Saturation field of competing exchange on the anisotropic kagome lattice, J = (−1, 0.8)

Spins 1/2 sit on the infinite anisotropic kagome lattice. Its 2D cell has three sites (A, B1, B2), and B1(0,1) is B1 shifted by (0,1) cells. Each cell's six bonds form two symmetry classes:
class 1, J₁ = −1: A–B1, A–B1(0,1), A–B2, A–B2(−1,1) (making a connected net)
class 2, J₂ = 0.8: B1–B2, B1–B2(−1,0) (making chains)
H = Σ J Sᵢ·Sⱼ − h Σ Sᶻᵢ counts each bond once, with ħ = 1. Bound h*, the least h at which the fully polarized state is a ground state.

Bounds are rounded outwards (lower ones down, upper ones up), and a tiny safety margin can shift even round values. Gaps come from the printed bounds.

Let p₁, p₂ average the singlet projector Π = 1/4 − S·S by class, and n average ν = 1/2 − Sᶻ. A cell's energy exceeds the polarized state's by 4p₁ − 1.6 p₂ + 3hn. Since 0 ≤ Πᵢⱼ ≤ νᵢ + νⱼ, and the antiferromagnetic couplings sum to 0 at A and 1.6 at B1, h* ≤ 1.6.

Give a magnon, or one flipped spin, the amplitudes u = 0, −1, 1 on A, B1, B2 in every cell. A bond's Π is then (Δu)²/2, and by class Σ(Δu)² is 4 × 1² = 4 and 2 × 2² = 8. So h* ≥ (−4 + 0.8 × 8)/(2 × 2) = 3/5 = 0.6.

A search for compact bound states of two, three or four magnons found none that beats one magnon.

Spread the coefficients of 4p₁ − 1.6 p₂ + 3hn over a cluster to make an operator W, perhaps with added terms whose weights cancel over equivalent places. If W ≥ 0, then summing its symmetry copies shows that no state lies below the polarized one, so h* ≤ h. Here is one of 12 clusters tried with tuned weights, the best trade-off of bound and simplicity in its size range:
I, A with its four neighbours: A, B1, B2, B1(0,1), B2(−1,1)
The table has the best h at which a search by Newton's method certified each, to 0.001, with the number of free weights in brackets.
cluster | sites | equal weights | tuned weights | added pair terms | added three-site terms | gap relative to 0.600 | seconds
I | 5 | 0.601 | none free | none free | none free | 0.17% | 0.2

At h = 0.61, number the sites of I from 1 to 5 and share out these weights evenly:
Π, class 1, total 4: 4 over 1–2, 1–3, 1–4, 1–5
Π, class 2, total −1.6: −1.6 over 2–3, 4–5
ν, A sites, total 0.61: 0.61 over 1
ν, B sites, total 1.22: 1.22 over 2, 3, 4, 5
With 1 to 5 flipped spins, W's lowest levels are 0.0050, 0.010, 0.62, 1.2, 1.8. Interval Cholesky factorization proves W ≥ 0.0049 outside the polarized state, where it vanishes, so h* ≤ 0.61. The table's 0.601 comes from a separate certificate at that h, with equal weights.

The best upper bound is the table's entry for I with equal weights, whose certificate isn't printed. So 0.600 ≤ h* ≤ 0.601. The two sides are only 0.001 apart.